Testing six moments of one boson mode

The a are boson annihilation operators. Does any state have these means?
  (a) ⟨a⟩ = 0.9, ⟨a³⟩ = 0.6, ⟨a⁴⟩ = 0, ⟨a†a⟩ = 2.3, ⟨a†a²⟩ = 1.4, ⟨a†²a²⟩ = 4
  (b) ⟨a⟩ = 0.7, ⟨a³⟩ = −0.6, ⟨a⁴⟩ = 0, ⟨a†a⟩ = 2.3, ⟨a†a²⟩ = 1.4, ⟨a†²a²⟩ = 4
  (c) ⟨a⟩ = 0.75, ⟨a³⟩ = 0, ⟨a⁴⟩ = 0, ⟨a†a⟩ = 0.65, ⟨a†a²⟩ = 0.3, ⟨a†²a²⟩ = 0.2
  (d) ⟨a⟩ = −0.48, ⟨a³⟩ = 0, ⟨a⁴⟩ = 0, ⟨a†a⟩ = 1.28, ⟨a†a²⟩ = −0.64, ⟨a†²a²⟩ = 0.64

(a) For A = x₁·a† + x₂·a†² + x₃·a² with real x, every state has ⟨A†A⟩ = xᵀMx ≥ 0. Here Mᵢⱼ is the real part of ⟨Oᵢ†Oⱼ⟩, for the operators O in A. The given means are real, so the adjoint of each operator has the same mean:
  M₁₁ = 1 + ⟨a†a⟩; M₁₂ = 2⟨a⟩ + ⟨a†a²⟩; M₁₃ = ⟨a³⟩
  M₂₂ = 2 + 4⟨a†a⟩ + ⟨a†²a²⟩; M₂₃ = ⟨a⁴⟩
  M₃₃ = ⟨a†²a²⟩
With the given numbers, M = [[3.3, 3.2, 0.6], [3.2, 15.2, 0], [0.6, 0, 4]]. No principal 2 × 2 minor is negative. Completing squares,
  10xᵀMx = (8/19)(4x₁ + 19x₂)² + (1/10)(3x₁ + 20x₃)² + (4819/190)x₁².

No square has a negative coefficient, which proves nothing by itself. But the means are those of (1 + a† + a†² + a†³)|0⟩, of squared norm 10.

(b) With the given numbers, M = [[3.3, 2.8, −0.6], [2.8, 15.2, 0], [−0.6, 0, 4]]. Completing squares,
  10xᵀMx = (1/10)(−3x₁ + 20x₃)² + (2/19)(7x₁ + 38x₂)² + (5119/190)x₁².

The means pass, and are those of (−1 + a† + a†² + a†³)|0⟩, of squared norm 10.

(c) With the given numbers, M = [[1.65, 1.8, 0], [1.8, 4.8, 0], [0, 0, 0.2]]. Completing squares,
  20xᵀMx = 4x₃² + (3/2)(3x₁ + 8x₂)² + (39/2)x₁².

The means pass, and are those of (3 + 3a† + a†²)|0⟩, of squared norm 20.

(d) With the given numbers, M = [[2.28, −1.6, 0], [−1.6, 7.76, 0], [0, 0, 0.64]]. Completing squares,
  25xᵀMx = 16x₃² + (1/57)(57x₁ − 40x₂)² + (9458/57)x₂².

The means pass, and are those of (1 + 4a† − 2a†²)|0⟩, of squared norm 25.